The best shape of cluster for the t–J model on the edge-centred cubic lattice at n = 7/8

Spin-½ electrons move on an infinite three-dimensional lattice with sites A, B, C and D in each cell, and the operators c are projected so that no site is doubly occupied. Each cell's bonds, with the far end's cell offset in brackets, are A–B, A–C, A–D, B–A(1,0,0), C–A(0,1,0), D–A(0,0,1). Coordination numbers are 6 for A, and 2 for B, C and D.

  H = Σ_bonds [−t T_ij + J(S_i·S_j − (1/4) n_i n_j)],

with T_ij = Σ_σ (c†_iσ c_jσ + h.c.), n_i = n_i↑ + n_i↓ and S_i the spin at i. Here t = 1 and J = 1.5. There are n = 7/8 electrons per site, or 7/2 per cell, and e is the ground-state energy per site.

Which of these clusters of six sites gives the highest lower bound on e? Sites are named by position, so B100 is site B of cell (1,0,0).
  (a) A000 B000 C000 A010 B010 A100
  (b) A000 B000 C000 D000 A001 A010
  (c) A000 B000 C000 D000 A001 B001
  (d) A011 B011 C101 D110 A111 C111
  (e) B011 C101 D110 A111 B111 C111

Bounds are rounded outwards (lower ones down, upper ones up). Gaps come from the printed numbers.

Averaging a ground state over the lattice's symmetries keeps its energy and gives equivalent terms equal means. The equivalent sites are B ~ C ~ D. So if a cluster operator h has the same total coefficient, for each type of term, as one cell of H − μ Σ n_i, then 4e − 3.5μ = ⟨h⟩, which is at least the lowest level λ of h over all sectors of particle number and Sᶻ. Each bound has its own best μ, and a cluster's means refer to a mixture of the lowest states of h with the right density. A cell has six bonds, so with the sites numbered as listed, equal weights are:
cluster | bonds | shape | weight of a bond | of a site (A, B)
(a) | 12 13 26 34 45 | path | 6/5 | 1/3, 1
(b) | 12 13 14 36 45 | tree | 6/5 | 1/3, 1
(c) | 12 13 14 45 56 | tree | 6/5 | 1/2, 3/4
(d) | 12 25 35 45 56 | tree | 6/5 | 1/2, 3/4
(e) | 14 24 34 45 46 | star | 6/5 | 1, 3/5

Upper bounds come from trial states. Uncorrelated sites, filled at random, have energy −441/1024. A Fermi sea with one fixed spin direction on each site in a doubled cell (a net spin of 0.19 per site, densities that differ by up to 0.88 on equivalent sites) gives e ≤ −1.0038. Separate rods holding 5/6 of the bonds, in matrix-product states of bond dimension 120, give e ≤ −1.1131. Large domains of trial states with densities 1/2 and 1 give e ≤ −1.1214. A gap is the distance from a lower bound to −1.1214, relative to the energy −441/1024 + 1.1214 ≈ 0.6907 gained over the uncorrelated sites.

Each bound is at its best μ. N lists the particle numbers in one optimal mixture, with uncertified probabilities.
cluster | equal weights | optimized weights | gap | N | seconds
(a) | −1.6419 | −1.6011 | 69% | 5 (0.74), 6 (0.26) | 0.2
(b) | −1.6182 | −1.4813 | 52% | 3 (0.02), 4 (0.10), 5 (0.45), 6 (0.43) | 0.2
(c) | −1.5463 | −1.4798 | 52% | 4 (0.13), 5 (0.45), 6 (0.41), others (0.01) | 0.3
(d) | −1.4838 | −1.3671 | 36% | 2 (0.04), 3 (0.16), 4 (0.03), 5 (0.02), 6 (0.75) | 0.3
(e) | −1.3016 | −1.3016 | 26% | 2 (0.20), 6 (0.80) | 0.1

Cluster (e) is best either way. Reweighting helps (b) most, by 0.1369.

The weights of (a), at μ = −0.12, round to
  h = −1.28 T_12 − 2.01 T_13 − 0.73 T_26 − 1.28 T_34 − 0.7 T_45 + 2.21 S_1·S_2 + 2.75 S_1·S_3 + 0.93 S_2·S_6 + 2.21 S_3·S_4 + 0.9 S_4·S_5 − 0.51 n_1 n_2 − 0.52 n_1 n_3 − 0.42 n_2 n_6 − 0.44 n_3 n_4 − 0.36 n_4 n_5 − 0.11 n_1 + 0.15 n_4 + 0.08 n_6 + 0.36 n_2 − 0.07 n_3 + 0.07 n_5.
With 0, 1, 2, … electrons the lowest levels are about 0.00, −2.69, −4.50, −5.29, −5.88, −5.985, −5.982. The proved minimum gives e ≥ [−5.9851 − 0.12 × 3.5]/4 ≥ −1.6013. A separate certificate, not shown, has less rounded coefficients, and its own minimum over all particle numbers gives −1.6011.

The weights of (d), at μ = −0.32, round to
  h = −0.65 T_12 − 1.74 T_25 − 3.61(T_35 + T_45 + T_56)/3 + 0.13 S_1·S_2 + 2.28 S_2·S_5 + 6.59(S_3·S_5 + S_4·S_5 + S_5·S_6)/3 − 1.57 n_1 n_2 − 1.05 n_2 n_5 + 0.37(n_3 n_5 + n_4 n_5 + n_5 n_6)/3 + 0.64 n_1 − 0.32 n_5 + 1.73 n_2 − 0.77(n_3 + n_4 + n_6)/3.
The levels are about 0.00, −2.75, −4.349, −4.348, −4.349, −4.349, −4.348. The proved minimum gives e ≥ [−4.3489 − 0.32 × 3.5]/4 ≥ −1.3673. A separate certificate with less rounded coefficients gives −1.3671.

For (e) the weights, at μ = −0.388, round to
  h = −6(T_14 + T_24 + T_34 + T_45 + T_46)/5 + 9(S_1·S_4 + S_2·S_4 + S_3·S_4 + S_4·S_5 + S_4·S_6)/5 − 2.25(n_1 n_4 + n_2 n_4 + n_3 n_4 + n_4 n_5 + n_4 n_6)/5 + 0.388 n_4 + 1.164(n_1 + n_2 + n_3 + n_5 + n_6)/5.
The levels are about 0.00, −2.37, −3.849, −3.73, −3.66, −3.69, −3.848. The proved minimum gives e ≥ [−3.8492 − 0.388 × 3.5]/4 = −1.3018. A separate certificate with less rounded coefficients gives −1.3016.

The gap 0.1802 of (e) splits among the terms of H by the difference of their uncertified means:
term | coefficient per site | mean in the bound | in the best trial state | part of the gap
T_ij | −1.5 | 0.1077 | 0.0885 | 0.029
S_i·S_j | 2.25 | −0.2996 | −0.2346 | 0.146
n_i n_j | −0.5625 | 0.8283 | 0.8194 | 0.005

Two shapes can share H, each adding its own λ. Pairing (e) with (a), (b), (c) or (d) gains nothing at this precision.

Result: −1.3016 ≤ e ≤ −1.1214, a gap of 26%. The lower bound comes from the separate certificate for cluster (e). The best single-domain mean-field energy found, −1.0038, is too high by 0.1176 to 0.2978.

With J set to zero, the optimized bounds become (a) −0.4331, (b) −0.4331, (c) −0.4331, (d) −0.4331 and (e) −0.4331, so now (a), (b), (c), (d) and (e) tie for best.